Two-photon Rabi model: lowest level of a sector

A doublet (σz = ±1, σ₊ = σ₋† = |↑⟩⟨↓|) couples to an untruncated oscillator a. In units of a's quantum,
H = a†a + 0.25σz + 0.1(a² + a†²)(σ₊ + σ₋).
Enclose the lowest energy E among the states that H connects to |1,↓⟩ (one quantum).

Bounds are rounded outwards (lower ones down, upper ones up). Gaps, misses and percentage errors come from the printed numbers.

a²σ₊ annihilates |1,↓⟩, and a†²σ₊ and a†²σ₋ alternately generate |1,↓⟩, |3,↑⟩, |5,↓⟩, |7,↑⟩, |9,↓⟩, …. In this chain d(n) = ⟨n|H|n⟩ and β(n) = ⟨n−1|H|n⟩², counting sites from 0.
|4j+1,↓⟩: d(2j) = (4j+1) − 0.25 = 4j + 0.75, β(2j) = 0.01(4j+1)(4j).
|4j+3,↑⟩: d(2j+1) = (4j+3) + 0.25 = 4j + 3.25, β(2j+1) = 0.01(4j+3)(4j+2).
Thus d = 0.75, 3.25, 4.75, 7.25, 8.75, 11.25, 12.75, 15.25, … and β = 0, 0.06, 0.2, 0.42, 0.72, 1.1, 1.56, 2.1, ….

For any weight q > 0, a link can lower the energy by at most qψ(n)² + (β/q)ψ(n−1)², by a completed square. So H ≥ diag R, with R(n) = d(n) − q(n) − β(n+1)/q(n+1) and q(0) = 0. The weights q(2j) = 0.4(4j+1) and q(2j+1) = 0.8(4j+3) give, for n ≥ 1,
R(2j) = 4j + 0.75 − 0.4(4j+1) − 0.0125(4j+2) = 2.35j + 0.325,
R(2j+1) = 4j + 3.25 − 0.8(4j+3) − 0.025(4j+4) = 0.7j + 0.75.
So R = 0.725, 0.75, 2.675, 1.45, 5.025, … and E ≥ R(0) = 0.725.

Now keep sites 0 to 3 exact. For the tail, q(2j) = 0.625(4j+1) and q(2j+1) = 0.625(4j+3) give, for n ≥ 1,
R(2j) = 4j + 0.75 − 0.625(4j+1) − 0.016(4j+2) = 1.436j + 0.093,
R(2j+1) = 4j + 3.25 − 0.625(4j+3) − 0.016(4j+4) = 1.436j + 1.311.
Beyond site 3, R(n) ≥ R(4) = 2.965 ≥ x = 0.7256, so there the pivots of H − x, eliminated inwards by p(n) = d(n) − x − β(n+1)/p(n+1), are at least q(n). From q(4) = 5.625, rounding down:
p(3): 6.5244 − 0.72/5.625 → 6.3964
p(2): 4.0244 − 0.42/6.3964 → 3.9587
p(1): 2.5244 − 0.2/3.9587 → 2.4738
p(0): 0.0244 − 0.06/2.4738 → 0.0001
All are positive, so E ≥ 0.7256. The state ψ = (100, −10, 1) has Σψ² = 10101 and Σdψ² = 7500 + 325 + 4.75 = 7829.75, and the links subtract 2(1000√0.06 + 10√0.2) ≥ 498.8, so ⟨H⟩ ≤ (7829.75 − 498.8)/10101 ≤ 0.7258.

The coupling lowers the level by S = d(0) − E ≈ 0.0243. Each row is a separate certificate, whose pivots keep more digits than the worked ones.
last site kept | lower (pivots) | upper (chain cut there) | gap/S | time
1 | 0.72561 | 0.72623 | 0.026 | 3 ms
2 | 0.725741 | 0.725754 | 5.3e-4 | 4 ms
3 | 0.72574514 | 0.72574531 | 7.0e-6 | 4 ms
4 | 0.7257451938 | 0.7257451962 | 9.9e-8 | 4 ms

The bound 0.725 misses by 3.1% of S, of which 65% is ⟨R⟩ − R(0) and 35% the dropped squares. Uncertified, ⟨a†a⟩ ≈ 1.02 and ⟨σz⟩ ≈ −0.981.

Second-order perturbation theory about site 0 gives 0.75 − 0.06/2.5 ≈ 0.7260000, which is too high by 1.0% of S. Fourth order adds (0.06/2.5²)(0.06/2.5 − 0.2/4) ≈ −0.0002496, and the sum, 0.7257504, is too high by 0.021% of S. Without the odd links (rotating-wave approximation) the lowest level is the unpaired |1,↓⟩, at 0.75, which is too high by 100% of S.

With the couplings scaled by λ, new round weights, and the miss and S taken from each row's upper bound:
λ | bound from the least R | E | its miss/S
0.25 | 0.748000 | [0.748499, 0.748500] | 33%
0.5 | 0.743750 | [0.743984, 0.743985] | 3.9%
1.5 | 0.69000 | [0.69467, 0.69468] | 8.5%
2 | 0.6250 | [0.6496, 0.6497] | 25%
3 | 0.4620 | [0.5089, 0.5090] | 20%